Weighted clusters for the SU(4) Heisenberg model on the bilayer square lattice, J = (1, 0.5)

SU(4) spins, each with four colours, sit on the infinite bilayer square lattice. Its 2D cell has two sites (A1, A2), and A1(1,0) is A1 shifted by (1,0) cells. Each cell's five bonds form two symmetry classes:
class 1, J₁ = 1: A1–A1(1,0), A1–A1(0,1), A2–A2(1,0), A2–A2(0,1) (in a layer, making separate nets)
class 2, J₂ = 0.5: A1–A2 (rungs, making dimers)
H = Σ J Pᵢⱼ counts each bond once. Pᵢⱼ swaps two sites' colours. Bound the ground-state energy per site, e.

Bounds are rounded outwards (lower ones down, upper ones up), and a tiny safety margin can shift even round values. Unless stated otherwise, gaps and percentages come from the printed numbers.

Let p₁, p₂ be the means of ⟨P⟩ over each class. Then e = 2p₁ + 0.25 p₂. The contents of Young diagrams with at most four rows show 4p₁ ≥ −3 on a four-arm star (A1, A1(1,0), A1(−1,0), A1(0,1), A1(0,−1)) and 4p₁ + p₂ ≥ −3 on a five-arm star (A1, A2, A1(1,0), A1(−1,0), A1(0,1), A1(0,−1)). Multiplying by 0.25 and 0.25 and summing gives e ≥ −1.5000.

Any state bounds e from above. These repeat a unit along the given cell vectors, perhaps with commuting or disjoint gates on top, so that interval arithmetic can evaluate them on the infinite lattice.
optimized unit | repeated by | e ≤
four unentangled spins | (1,1) (1,−1) | 10⁻⁶
two 8-site clusters | (2,2) (2,−2) | −0.7424
two 8-site clusters joined by eight 2-site gates | (3,−2) (1,2) | −0.7919

For Anderson's cluster bound, spread one cell's total couplings, 4 for p₁ and 0.5 for p₂, over the matching terms in a cluster, to make an operator W. Averaged over its symmetry copies, ⟨W⟩ = 2e in the ground state, so e ≥ λ/2 for its lowest eigenvalue λ. The weights can be tuned, and other terms added with weights that cancel over equivalent places, since neither changes that average. These are five of 31 clusters tried with tuned weights, each the best trade-off of bound and simplicity in its size range, except IV, picked as a weaker contrast:
I, A1 with four of its five neighbours: A1, A1(−1,0), A1(0,1), A1(0,−1), A2
II, A1 with its five neighbours: A1, A2, A1(1,0), A1(−1,0), A1(0,1), A1(0,−1)
III, A1 with its five neighbours and two further sites: A1, A1(−1,0), A1(1,0), A1(0,1), A1(0,−1), A2, A1(−1,1), A1(−1,−1)
IV, a class-1 square with four of its twelve neighbours: A1, A1(1,0), A1(1,1), A1(0,1), A2, A2(1,0), A2(0,1), A2(1,1)
V, A1 with its five neighbours and four further sites: A1, A2, A1(1,0), A1(−1,0), A1(0,1), A1(0,−1), A1(1,1), A1(1,−1), A1(−1,1), A1(−1,−1)

The table has certified lower bounds on e, with the number of free weights in brackets. The gap is from a row's best bound to the best trial state's energy, relative to 1.3544, that state's depth below the infinite-temperature energy 0.5625.
cluster | sites | bonds by class | equal weights | tuned weights | added pair terms | added three-site terms | gap | seconds
I | 5 | 3+1 | −1.9604 | −1.9604 (1) | −1.9604 (2) | −1.9604 (3) | 86% | 0.1
II | 6 | 4+1 | −1.4748 | none free | none free | none free | 50% | <0.1
III | 8 | 8+1 | −1.5366 | −1.3234 (4) | −1.2904 (11) | −1.2686 (31) | 35% | 2
IV | 8 | 8+4 | −1.9542 | none free | none free | none free | 86% | 0.1
V | 10 | 12+1 | −1.4014 | −1.2720 (1) | −1.2511 (3) | not run | 34% | 4
On V, tuned weights close 21% of the gap from −1.4014 and added pair terms 3.4%. The 6 sites of II beat the 8 of IV by 0.4794.

Number the sites of V from 1 to 10. Each row's terms share its weight evenly.
for | terms | equal weight | mean in a ground state of that W | tuned weight
p₁ | 1–3, 1–4, 1–5, 1–6 | 4/3 | −0.397 | 2.8
p₁ | 3–7, 3–8, 4–9, 4–10, 5–7, 5–9, 6–8, 6–10 | 8/3 | −0.717 | 1.2
p₂ | 1–2 | 0.5 | −0.726 | 0.5
Equal weights let p₁ be −0.717 on 3–7 but −0.397 on the equivalent 1–3. Tuning gives these two terms the weights 0.15 and 0.70, and both means become −0.575 in a mixture of the tuned W's lowest states. For the Young diagrams [3,3,2,2], [4,2,2,2], [3,3,3,1], [4,3,2,1], [5,2,2,1], W's lowest levels are −2.5442, −2.5369, −2.5009, −2.4505, −2.3846, and no other sector goes below the least of them. With these rounded weights, interval Cholesky factorization proves W ≥ −2.5443, so e ≥ −1.2722. The table's −1.2720 comes from a separate certificate, with the weights tuned to seven decimals.

That optimum still tells apart operators that the lattice makes equivalent. Added terms equalize the sets (a) and (b) in turn.
set | added terms | mean just before its turn | weight
(a) | P on 1–7, 1–8, 1–9, 1–10 | 0.273 | 0.2
(a) | P on 3–5, 3–6, 4–5, 4–6 | −0.009 | −0.2
(b) | P on 3–4, 5–6 | −0.370 | 0.1
(b) | P on 7–8, 7–9, 8–10, 9–10 | −0.497 | −0.1
The three earlier weights are now 2.9, 1.1, 0.5. With this rounding, W ≥ −2.5029, so e ≥ −1.2515, a gain of 0.0207. With unrounded weights, the two steps bring 86% and 14% of the gain. The table's −1.2511 comes from a separate certificate, with the weights tuned to seven decimals.

The best lower bound is the table's entry for V with added pair terms, whose certificate isn't printed. So −1.2511 ≤ e ≤ −0.7919, which is 0.7919 to 1.2511 below the unentangled state's 0.
uncertified mean | optimum of cluster V | best trial state | difference × coefficient in e
p₁ | −0.5317 | −0.4120 | 0.2394
p₂ | −0.7507 | 0.1280 | 0.2197
The last column adds up to 0.4591, which differs from cluster V's gap of 0.4592 owing to rounding.

Retuning cluster III, without added terms, at other values of J₂ gives these bounds, beside its uncertified means:
J₂ | e ≥ | p₁ | p₂
−0.1 | −1.3376 | −0.65 | 0.57
0.1 | −1.3029 | −0.65 | 0.14
0.3 | −1.2996 | −0.64 | −0.08
0.7 | −1.3745 | −0.57 | −0.64
0.9 | −1.4523 | −0.52 | −0.91
1.3 | −1.6501 | −0.50 | −1.00